Four spins coupled to two boson modes

X and Z are Pauli matrices, a string is a product of them, and a₁ and a₂ annihilate bosons. Enclose the lowest eigenvalue E₀ of
  (a) H = Z₂Z₃ − 2X₁ − 3X₂ − 3X₃ − 3X₄ + a₁†a₁ + (a₁ + a₁†)(2Z₁ + Z₂ + 2Z₃) + a₂†a₂ + (a₂ + a₂†)(−Z₁ + 2Z₂ − Z₃ + Z₄)
  (b) H = −2Z₂Z₃ − 2X₁ − 3X₂ − 2X₃ − 3X₄ + a₁†a₁ + (a₁ + a₁†)(2Z₁ + Z₂ + Z₃) + 4a₂†a₂ + (a₂ + a₂†)(2Z₁ + Z₂ − Z₃ + 2Z₄)
  (c) H = −Z₂Z₃ − 3X₁ − 3X₂ − 2X₃ − X₄ + 4a₁†a₁ + (a₁ + a₁†)(2Z₁ + 2Z₂ + 2Z₃) + 2a₂†a₂ + (a₂ + a₂†)(Z₁ + Z₂ + Z₃ + Z₄)

Bounds are rounded outwards (lower ones down, upper ones up). Percentages come from the rounded numbers as printed.

(a) A mode of frequency ω that couples to a spin operator Q has ωa†a + (a + a†)Q = ω(a + Q/ω)†(a + Q/ω) − Q²/ω. The first term is nonnegative, and is dropped. Here Q²/ω is
  (2Z₁ + Z₂ + 2Z₃)²/1 = 9 + 4Z₁Z₂ + 8Z₁Z₃ + 4Z₂Z₃, for a₁
  (−Z₁ + 2Z₂ − Z₃ + Z₄)²/1 = 7 − 4Z₁Z₂ + 2Z₁Z₃ − 2Z₁Z₄ − 4Z₂Z₃ + 4Z₂Z₄ − 2Z₃Z₄, for a₂
so H ≥ −16 + K, with K = Z₂Z₃ − 2X₁ − 3X₂ − 3X₃ − 3X₄ − 10Z₁Z₃ + 2Z₁Z₄ − 4Z₂Z₄ + 2Z₃Z₄. On any set of mutually anticommuting strings P, Σ⟨P⟩² ≤ 1, because the operator Σ⟨P⟩P has the mean Σ⟨P⟩² and squares to that same number. These inequalities can be added with weights. The weighted sets
  7 × {X₁, Z₁Z₃}
  11 × {X₃, Z₁Z₃}
  2 × {Z₂Z₃, X₂}
  4 × {X₄, Z₁Z₄}
  7 × {X₂, Z₂Z₄}
  1 × {X₄, Z₂Z₄}
  4 × {X₄, Z₃Z₄}
add up to 2⟨Z₂Z₃⟩² + 7⟨X₁⟩² + 9⟨X₂⟩² + 11⟨X₃⟩² + 9⟨X₄⟩² + 18⟨Z₁Z₃⟩² + 4⟨Z₁Z₄⟩² + 8⟨Z₂Z₄⟩² + 4⟨Z₃Z₄⟩² ≤ 36. By Cauchy–Schwarz, with each squared coupling divided by its coefficient in that sum,
  ⟨K⟩² ≤ 36·(1/2 + 4/7 + 9/9 + 9/11 + 9/9 + 100/18 + 4/4 + 16/8 + 4/4) = 37270/77,
so E₀ ≥ −38.0006.

For an upper bound, give the spins (⟨Z⟩, ⟨X⟩) = (−1, 0), (0.96, 0.28), (−1, 0), (0.96, 0.28), so that ⟨Q⟩ is −3.04 for a₁ and 4.88 for a₂. A coherent state with a = −⟨Q⟩/ω adds −⟨Q⟩²/ω, and ⟨H⟩ = 0.96·(−1) − 3·0.28 − 3·0.28 − 9.2416 − 23.8144 = −35.696.

Hence −38.0006 ≤ E₀ ≤ −35.696, a gap of 6.5% of the trial energy's depth below the mean over all spin states with no bosons (at 0).

(b) Here Q²/ω is
  (2Z₁ + Z₂ + Z₃)²/1 = 6 + 4Z₁Z₂ + 4Z₁Z₃ + 2Z₂Z₃, for a₁
  (2Z₁ + Z₂ − Z₃ + 2Z₄)²/4 = 5/2 + Z₁Z₂ − Z₁Z₃ + 2Z₁Z₄ − (1/2)Z₂Z₃ + Z₂Z₄ − Z₃Z₄, for a₂
so H ≥ −17/2 + K, with K = −(7/2)Z₂Z₃ − 2X₁ − 3X₂ − 2X₃ − 3X₄ − 5Z₁Z₂ − 3Z₁Z₃ − 2Z₁Z₄ − Z₂Z₄ + Z₃Z₄. The weighted sets
  3 × {X₁, Z₁Z₂}
  2 × {X₂, Z₁Z₂}
  3 × {X₃, Z₁Z₃}
  3 × {Z₂Z₃, X₂}
  2 × {X₄, Z₁Z₄}
  1 × {X₄, Z₂Z₄}
  1 × {X₄, Z₃Z₄}
add up to 3⟨Z₂Z₃⟩² + 3⟨X₁⟩² + 5⟨X₂⟩² + 3⟨X₃⟩² + 4⟨X₄⟩² + 5⟨Z₁Z₂⟩² + 3⟨Z₁Z₃⟩² + 2⟨Z₁Z₄⟩² + ⟨Z₂Z₄⟩² + ⟨Z₃Z₄⟩² ≤ 15. By Cauchy–Schwarz,
  ⟨K⟩² ≤ 15·((49/4)/3 + 4/3 + 9/5 + 4/3 + 9/4 + 25/5 + 9/3 + 4/2 + 1 + 1) = 342,
so E₀ ≥ −17/2 − 3√38 ≥ −26.9933.

For an upper bound, give the spins (⟨Z⟩, ⟨X⟩) = (−1, 0), (−0.96, 0.28), (−0.96, 0.28), (−0.8, 0.6), so that ⟨Q⟩ is −3.92 for a₁ and −3.6 for a₂. Then ⟨H⟩ = −2·(−0.96)·(−0.96) − 3·0.28 − 2·0.28 − 3·0.6 − 15.3664 − 0.25·12.96 = −23.6496.

Hence −26.9933 ≤ E₀ ≤ −23.6496, a gap of 14% of the trial energy's depth below the mean over all spin states with no bosons (at 0).

(c) Here Q²/ω is
  (2Z₁ + 2Z₂ + 2Z₃)²/4 = 3 + 2Z₁Z₂ + 2Z₁Z₃ + 2Z₂Z₃, for a₁
  (Z₁ + Z₂ + Z₃ + Z₄)²/2 = 2 + Z₁Z₂ + Z₁Z₃ + Z₁Z₄ + Z₂Z₃ + Z₂Z₄ + Z₃Z₄, for a₂
so H ≥ −5 + K, with K = −4Z₂Z₃ − 3X₁ − 3X₂ − 2X₃ − X₄ − 3Z₁Z₂ − 3Z₁Z₃ − Z₁Z₄ − Z₂Z₄ − Z₃Z₄. The weighted sets
  6 × {X₁, Z₁Z₂}
  3 × {X₁, Z₁Z₃}
  3 × {X₃, Z₁Z₃}
  8 × {Z₂Z₃, X₂}
  2 × {X₄, Z₁Z₄}
  1 × {X₂, Z₂Z₄}
  1 × {X₄, Z₂Z₄}
  2 × {X₃, Z₃Z₄}
add up to 8⟨Z₂Z₃⟩² + 9⟨X₁⟩² + 9⟨X₂⟩² + 5⟨X₃⟩² + 3⟨X₄⟩² + 6⟨Z₁Z₂⟩² + 6⟨Z₁Z₃⟩² + 2⟨Z₁Z₄⟩² + 2⟨Z₂Z₄⟩² + 2⟨Z₃Z₄⟩² ≤ 26. By Cauchy–Schwarz,
  ⟨K⟩² ≤ 26·(16/8 + 9/9 + 9/9 + 4/5 + 1/3 + 9/6 + 9/6 + 1/2 + 1/2 + 1/2) = 3757/15,
so E₀ ≥ −20.8262.

For an upper bound, give the spins (⟨Z⟩, ⟨X⟩) = (−0.96, 0.28), (−0.96, 0.28), (−0.96, 0.28), (−0.96, 0.28), so that ⟨Q⟩ is −5.76 for a₁ and −3.84 for a₂. Then ⟨H⟩ = −(−0.96)·(−0.96) − 3·0.28 − 3·0.28 − 2·0.28 − 0.28 − 0.25·33.1776 − 0.5·14.7456 = −19.1088.

Hence −20.8262 ≤ E₀ ≤ −19.1088, a gap of 9.0% of the trial energy's depth below the mean over all spin states with no bosons (at 0).